A rational local energy for a Hulthén potential with exponential terms

(a) A particle in three dimensions has H = −∇² + V with V = −10/(e^r − 1) − e^(−r) − e^(−2r) (ħ²/2m = 1). E₀ is its lowest energy. Bound E₀ by Barta's inequality, with a polynomial factor in the positive function, and by a trial state.
(b) As in (a), with V = −10/(e^r − 1) − e^(−r) − 10e^(−2r).
(c) As in (a), with V = −10/(e^r − 1) − e^(−r) − 16e^(−2r).

Bounds are rounded outwards (lower ones down, upper ones up). Gaps and percentages come from the rounded numbers as printed.

(a) The ground state has no node, so work among s states. On u = rψ, with u(0) = 0, H acts as −u″ + Vu. Put z = 1 − e^(−r) ∈ (0, 1), so that z′ = 1 − z and V = −10/z + 8 + 3z − z².

If u > 0 and U = Hu/u, the energy of any gu is ∫u²(g′² + Ug²), so E₀ ≥ inf U.

Take u = φ = z e^(−91r/20). Then
  u′/φ = 1/z − 111/20
  u″/φ = 12321/400 − 101/(10z)
  U = 1/(10z) − 9121/400 + 3z − z²
  z(U + 87/4) = 1/10 − 421z/400 + 3z² − z³ = (z − 1/5)²(475/192 − z) + (121/960)(z − 1/11)² ≥ 0
so E₀ ≥ −87/4 = −21.75.

Take u = (1 + 11z/80)φ with φ = z e^(−93r/20). Then
  u′/φ = 1/z − 43/8 − 1463z/1600
  u″/φ = −401/(40z) + 1427/50 + 194579z/32000
  U = (1/(40z) − 4383/200 − 63379z/32000 − 47z²/80 − 11z³/80)/(1 + 11z/80)
  z(80 + 11z)(U + 8649/400) = 2 − 117z/5 + 397z²/5 − 47z³ − 11z⁴ = (1 − z)[(11449/200)(z − 20/107)² + 151z²/200 + 11z³] ≥ 0
so E₀ ≥ −8649/400 = −21.6225.

Upper bound. The mean energy of any trial state is at least E₀. The state u = z e^(−ar) has ⟨zⁿ⁺¹⟩/⟨zⁿ⟩ = (n + 3)/(2a + n + 3), and kinetic energy a(a + 1). So ⟨H⟩ = a(a + 1) − 10(a + 1) + 8 + 9/(2a + 3) − 6/((a + 2)(2a + 3)), which has a minimum near a = 4.55, and a = 73/16 gives E₀ ≤ 6497/256 − 445/8 + 8 + 72/97 − 256/3395 < −21.5792.

So −21.6225 ≤ E₀ ≤ −21.5792, a gap of 0.20% of the binding energy. Numerically (uncertified) E₀ ≈ −21.57986. On the same scale the lower bounds −21.7500 and −21.6225 miss it by 0.79% and 0.20%, and the upper by 0.0031%.

(b) Put z = 1 − e^(−r) ∈ (0, 1), so that z′ = 1 − z and V = −10/z − 1 + 21z − 10z².

Take u = φ = z e^(−19r/4). Then
  u′/φ = 1/z − 23/4
  u″/φ = 529/16 − 21/(2z)
  U = 1/(2z) − 545/16 + 21z − 10z²
  z(U + 1339/48) = 1/2 − 37z/6 + 21z² − 10z³ = (z − 1/6)²(53/3 − 10z) + 1/108 ≥ 0
so E₀ ≥ −1339/48 > −27.8959.

Take u = (1 + 5z/8)φ with φ = z e^(−26r/5). Then
  u′/φ = 1/z − 99/20 − 9z/2
  u″/φ = −203/(20z) + 2169/100 + 162z/5
  U = (3/(20z) − 1447/50 − 481z/40 + 25z²/8 − 25z³/4)/(1 + 5z/8)
  z(8 + 5z)(U + 163/6) = 6/5 − 1064z/75 + 1189z²/30 + 25z³ − 50z⁴ = (z − 1/6)²[(1 − z)(125/3 + 50z) + 17/15] + (z − 1/10)² + 1/900 + 131z/2700 ≥ 0
so E₀ ≥ −163/6 > −27.1667.

Upper bound. The state u = z e^(−ar) has ⟨zⁿ⁺¹⟩/⟨zⁿ⟩ = (n + 3)/(2a + n + 3), and kinetic energy a(a + 1). So ⟨H⟩ = a(a + 1) − 10(a + 1) − 1 + 63/(2a + 3) − 60/((a + 2)(2a + 3)), which has a minimum near a = 4.79, and a = 19/4 gives E₀ ≤ 437/16 − 115/2 − 1 + 126/25 − 32/45 = −96691/3600 < −26.8586.

A more flexible state does better. Take u = (1 + 5z/6)φ with φ = z e^(−16r/3), so that u′/φ = 1/z − 14/3 − 55z/9. Averaging over the normalized φ², ⟨zⁿ⁺¹⟩/⟨zⁿ⟩ = 3(n + 3)/(3n + 41), so ⟨1/z²⟩ = 665/9, ⟨1/z⟩ = 19/3, ⟨z⟩ = 9/41, ⟨z²⟩ = 27/451, ⟨z³⟩ = 405/21197 and ⟨z⁴⟩ = 729/105985. Then
  norm = ⟨1 + 5z/3 + 25z²/36⟩ = 1 + 15/41 + 75/1804 = 2539/1804
  kinetic = ⟨1/z² − 28/(3z) + 86/9 + 1540z/27 + 3025z²/81⟩ = 665/9 − 532/9 + 86/9 + 1540/123 + 275/123 = 4808/123
  potential = ⟨−10/z − 53/3 + 223z/18 + 875z²/36 − 25z³/12 − 125z⁴/18⟩ = −190/3 − 53/3 + 223/82 + 2625/1804 − 3375/84788 − 2025/42394 = −39764/517
and E₀ ≤ (4808/123 − 39764/517)/(2539/1804) < −26.8742.

So −27.1667 ≤ E₀ ≤ −26.8742, a gap of 1.1% of the binding energy. Numerically (uncertified) E₀ ≈ −26.87425. On the same scale the lower bounds −27.8959 and −27.1667 miss it by 3.8% and 1.1%, and the upper bounds −26.8586 and −26.8742 by 0.058% and 0.00019%.

(c) Put z = 1 − e^(−r) ∈ (0, 1), so that z′ = 1 − z and V = −10/z − 7 + 33z − 16z².

Take u = φ = z e^(−5r). Then
  u′/φ = 1/z − 6
  u″/φ = 36 − 11/z
  U = 1/z − 43 + 33z − 16z²
  z(U + 161/5) = 1 − 54z/5 + 33z² − 16z³ = (z − 1/5)²(124/5 − 16z) + (9/5)(z − 1/15)² ≥ 0
so E₀ ≥ −161/5 = −32.2.

Take u = (1 + z)φ with φ = z e^(−111r/20). Then
  u′/φ = 1/z − 91/20 − 151z/20
  u″/φ = −101/(10z) + 5881/400 + 22801z/400
  U = (1/(10z) − 12681/400 − 12401z/400 + 17z² − 16z³)/(1 + z)
  z(1 + z)(U + 12321/400) = 1/10 − 9z/10 − z²/5 + 17z³ − 16z⁴ = (1 − z)[16z(z − 1/5)² + (27/5)(z − 2/15)² + 1/250] ≥ 0
so E₀ ≥ −12321/400 > −30.803.

Take u = (1 + z − z²/4)φ with φ = z e^(−11r/2). Then
  u′/φ = 1/z − 9/2 − 33z/4 + 17z²/8
  u″/φ = −10/z + 51/4 + 273z/4 − 289z²/16
  U = (−119/4 − 159z/4 + 589z²/16 − 97z³/4 + 4z⁴)/(1 + z − z²/4)
  (4 + 4z − z²)(U + 1531/50) = 87/25 − 913z/25 + 11663z²/100 − 97z³ + 16z⁴ = (z − 1/5)²[(1 − z)(373/5 − 16z) + 23/20] + 4(z − 1/3)² + 1/180 + 53z/750 ≥ 0
so E₀ ≥ −1531/50 = −30.62.

Upper bound. The state u = z e^(−ar) has ⟨zⁿ⁺¹⟩/⟨zⁿ⟩ = (n + 3)/(2a + n + 3), and kinetic energy a(a + 1). So ⟨H⟩ = a(a + 1) − 10(a + 1) − 7 + 99/(2a + 3) − 96/((a + 2)(2a + 3)), which has a minimum near a = 4.94, and a = 5 gives E₀ ≤ 30 − 60 − 7 + 99/13 − 96/91 = −2770/91 < −30.439.

So −30.620 ≤ E₀ ≤ −30.439, a gap of 0.59% of the binding energy. Numerically (uncertified) E₀ ≈ −30.4751. On the same scale the lower bounds −32.200, −30.803 and −30.620 miss it by 5.7%, 1.1% and 0.48%, and the upper by 0.12%.